Zero-range trimers of two identical ¹⁶⁸Er bosons and one ¹³³Cs atom

Two identical ¹⁶⁸Er bosons and one ¹³³Cs atom are at rest in the continuum, with orbital angular momentum L = 0. Units are such that ħ²/2m = 19/24 and 1. The ¹⁶⁸Er–¹³³Cs and ¹⁶⁸Er–¹⁶⁸Er pairs have zero-range s-wave forces, which act only while the third particle's wave number q is below Λ = 1. The scattering length is a₁ = −50, −200, −1000, ∞, 1000, 300 or 40 for the first, with a₂ = −300. Enclose the trimers' energies E = −B.

Bounds and ranges are rounded outwards (lower ends down, upper ends up), with λ and each entry of Schur's maximum rounded up. Percentage excesses come from the printed bounds.

Counting levels. Below the dimer threshold, the number of levels under −B equals the number of eigenvalues above 1 of the Skorniakov–Ter-Martirosian kernel K(q, q′) on 0 < q < Λ (Birman–Schwinger). With k = ħ²/2m, a pair ij and its spectator l have kinetic energy κp² + νq², where κ = kᵢ + kⱼ and ν = kₗ + kᵢkⱼ/κ, and d(q) is the pair's inverse scattering amplitude. Passing a particle k from a pair κ to a pair κ′ contributes w/(π sin φ) times the Legendre function Q₀(z) = artanh(1/z), where sin φ = k/√(κκ′) and w counts the exchanges:
¹⁶⁸Er–¹³³Cs has κ = 43/24 and ν ≈ 1.234, so d₁(q) = √(0.6885q² + (24/43)B) − 1/a₁;
¹⁶⁸Er–¹⁶⁸Er has κ = 19/12 and ν = 67/48, so d₂(q) = √((67/76)q² + (12/19)B) − 1/a₂;
w = 1 and sin φ ≈ 0.5581 give K₁₁ ≈ 0.5703 Q₀[((43/24)q² + (43/24)q′² + B)/(2qq′)]/√(d₁(q) d₁(q′));
w = √2 and sin φ ≈ 0.4700 give K₁₂ ≈ 0.9577 Q₀[((19/12)q² + (43/24)q′² + B)/((19/12)qq′)]/√(d₁(q) d₂(q′)).
K is symmetric, and its other blocks vanish. These decimals are rounded, and everything is calculated from the unrounded κ, ν and sin φ.

Scale invariance. At B = 1/a = 0 and without the cut-off, each block multiplies q^(is − 1/2) by 2w sinh(φs)/[s sin 2φ cosh(πs/2)], with q measured in units of √κ. At s = 0 these form the matrix [1.2786, 1.6680; 1.6680, 0], whose top eigenvalue is at most λ = 2.426. It falls to 1 at s₀ ∈ [1.00909, 1.00910], so when every a is infinite there is an Efimov tower, with energy ratios tending to exp(2π/s₀) ≈ 506.0. Since Q₀ is positive and falls as B grows, Schur's test rules out levels below −B if d(q) ≥ λq√(ν/κ) for all q < Λ. Take a₁ = −200. The worst q is Λ, so B ≤ max of κ(λΛ√(ν/κ) + 1/a)² − νΛ², that is of 6.00 and 6.80.

Sharper tests. A trace of K² or K⁴ below 1 also excludes levels. For two-sided bounds, K is interpolated at n Gauss points on each of about 5 panels (more at shallower depths). Analyticity bounds the error in the Hilbert–Schmidt norm by a δ ∝ 3⁻ⁿ, and no eigenvalue moves by more. For the lowest level:
test | B ≥ | B ≤ | its excess over the best lower bound | time
Schur's test | – | 6.80 | 12917% | <0.01 s
tr K² < 1 | – | 0.0835 | 60% | 0.06 s
tr K⁴ < 1 | – | 0.0553 | 5.9% | 0.06 s
n = 7, δ ≈ 0.092 | 0.029 | 0.088 | 68% | 0.1 s
n = 10, δ ≈ 0.0034 | 0.0512 | 0.0533 | 2.0% | 0.09 s
n = 14, δ ≈ 4.2×10⁻⁵ | 0.052226 | 0.052252 | 0.025% | 0.1 s
n = 19, δ ≈ 1.7×10⁻⁷ | 0.05223899 | 0.05223922 | 0.00044% | 0.1 s
At that level K's largest eigenvalues in size are about 1.000, −0.473, 0.202, −0.093 and 0.040; all but the 1 are slack in the traces. The leading eigenvector is 68% ¹⁶⁸Er–¹³³Cs and 32% ¹⁶⁸Er–¹⁶⁸Er. As the depth below threshold shrinks, the three highest eigenvalues rise (uncertified; the trace runs over all, unrounded):
depth | first | second | third | tr K²
5 | 0.0576 | 0.00032 | 2.3×10⁻⁶ | 0.004065
0.5 | 0.4328 | 0.0293 | 0.00220 | 0.2304
0.05 | 1.010 | 0.2068 | 0.0417 | 1.302
0.005 | 1.422 | 0.4909 | 0.1571 | 2.805
0.0005 | 1.656 | 0.7585 | 0.3161 | 4.214
5×10⁻⁶ | 1.792 | 1.012 | 0.5439 | 5.722
5×10⁻⁸ | 1.797 | 1.031 | 0.5746 | 5.901

The spectrum, with n = 19 (14 for the last column) and up to five levels. Depths are measured from the threshold.
a₁ | threshold B | depths of the levels | any other is shallower than
−50 | 0 | [0.04613, 0.04615] | 1×10⁻⁹
−200 | 0 | [0.05223, 0.05224]; [9.352×10⁻⁶, 9.354×10⁻⁶] | 1×10⁻⁹
−1000 | 0 | [0.05393, 0.05394]; [6.282×10⁻⁵, 6.284×10⁻⁵] | 1×10⁻⁹
∞ | 0 | [0.05436, 0.05437]; [8.134×10⁻⁵, 8.135×10⁻⁵]; [2.851×10⁻⁹, 2.853×10⁻⁹] | 1×10⁻⁹
1000 | 1.792×10⁻⁶ | [0.05478, 0.05479]; [0.0001001, 0.0001002]; [1.606×10⁻⁷, 1.607×10⁻⁷] | 1×10⁻⁹
300 | 1.991×10⁻⁵ | [0.05578, 0.05579]; [0.0001382, 0.0001383] | 2×10⁻⁹
40 | 0.001120 | [0.06453, 0.06454]; [0.0002018, 0.0002019] | 1×10⁻⁷
At a₁ = −50, −200 and −1000 the trimer is Borromean, as no pair binds.